A strict-correlation bound on the ground state of two electrons hopping on 8 sites of a square lattice

A finite lattice model has two spin-polarized electrons, at most one per site. The sites are A (1,0), B (0,1), C (1,1), D (2,1), E (1,2), F (2,2), G (0,3), H (1,3):

    A
  B C D
    E F
  G H

The Coulomb pair energy 120/r is rounded to w = 120, 85, 60, 54, 42, 40, 38 at squared distances r² = 1, 2, 4, 5, 8, 9, 10. A neutralizing background, −(1/4)Σ_j w_ij, gives the rounded site energies v = A −121, B −130, C −170, D −142, E −169, F −143, G −113, H −133. With n_i counting the particles on site i, the Hamiltonian is Ĥ = T + Σ v_i n_i + W, where W is the total repulsion and T hops with amplitude −t = −50 along the bonds AC, BC, CD, CE, DF, EF, EH, GH. E₀ is its lowest eigenvalue.

Bounds are rounded outwards (lower ones down, upper ones up). Gaps come from the printed numbers.

The pair energies are
   B   C   D   E   F  G   H
A 85 120  85  60  54 38  40
B    120  60  85  54 60  54
C        120 120  85 54  60
D             85 120 42  54
E                120 85 120
F                    54  85
G                       120

Upper bounds. Without hopping, the best configuration (list of occupied sites) is CH, with repulsion 60 and site energy −303, so E₀ ≤ −243. A trial vector from diagonalizing 28 states gives E₀ ≤ −402.52, with ⟨n⟩ = A 0.13, B 0.11, C 0.50, D 0.17, E 0.31, F 0.11, G 0.20, H 0.47. Gaps are relative to the 159.52 that hopping gains.

Lower bounds. For any potential u, Ĥ = (T + Σ (v_i + u_i) n_i) + (W − Σ u_i n_i). The first part describes free fermions, and is at least the sum of its lowest filled levels, which are rounded down here. The second is classical, and is at least its minimum over the 28 configurations.
1. Take u = 0. The filled levels sum to −276.20 − 203.43 = −479.63. The classical minimum is 38, at AG. So E₀ ≥ −441.63 (gap 25%).
2. Take u = −v, which leaves bare hopping. The filled levels sum to −119.85 − 63.33 = −183.18. The classical minimum is 60 − 303 = −243, at CH. So E₀ ≥ −426.18 (gap 15%).
3. Take the mean field of the trial occupations, Σ_{j≠i} w_ij ⟨n_j⟩, rounded and shifted: u = (14, 30, 14, 30, 57, 43, 13, 0). The filled levels sum to −247.70 − 185.98 = −433.68. The classical minimum is 54 − 73 = −19, at BF. So E₀ ≥ −452.68 (gap 31%).
4. Maximize over u, which is Kohn–Sham theory with the strictly correlated functional, and round: u = (0, 21, 38, 25, 65, 38, 21, 27). The filled levels sum to −237.26 − 170.84 = −408.10. The classical minimum is 60 − 65 = −5, at AE (tied with BF, CG, CH, DE and FG). So E₀ ≥ −413.10 (gap 6.6%).

Before u is rounded, mixtures of the free ground states and of the classical minima share one density, A 0.18, B 0.13, C 0.50, D 0.16, E 0.34, F 0.16, G 0.15, H 0.39 (uncertified; rounding makes them total 2.01). The determinant of the filled levels is itself a trial state, with energy at most −400.1. The gap of 10.58 has two sources: the trial vector lies 1.47 above step 4's sum of levels and 9.11 above its classical minimum. Eight of the vector's likeliest configurations are
configuration | repulsion W | Σu | W − Σu above its minimum | probability
CH | 60 | 65 | 0 | 0.238
CE | 120 | 103 | 22 | 0.123
CG | 54 | 59 | 0 | 0.097
DH | 54 | 52 | 7 | 0.082
AH | 40 | 27 | 18 | 0.049
AE | 60 | 65 | 0 | 0.046
DE | 85 | 90 | 0 | 0.045
BH | 54 | 48 | 11 | 0.043

Changing the hopping, with u optimized anew and each gap relative to that hopping's gain:
t | E₀ ≥, with u = 0 | E₀ ≥, best u | E₀ ≤ | gap
2 | −301.6 | −245.20 | −243.94 | 134%
8 | −309.6 | −262.95 | −256.17 | 51%
20 | −340.9 | −304.98 | −295.28 | 19%
50 | −441.7 | −413.10 | −402.52 | 6.6%
80 | −548.9 | −521.97 | −511.60 | 3.9%
200 | −985.7 | −960.44 | −950.29 | 1.4%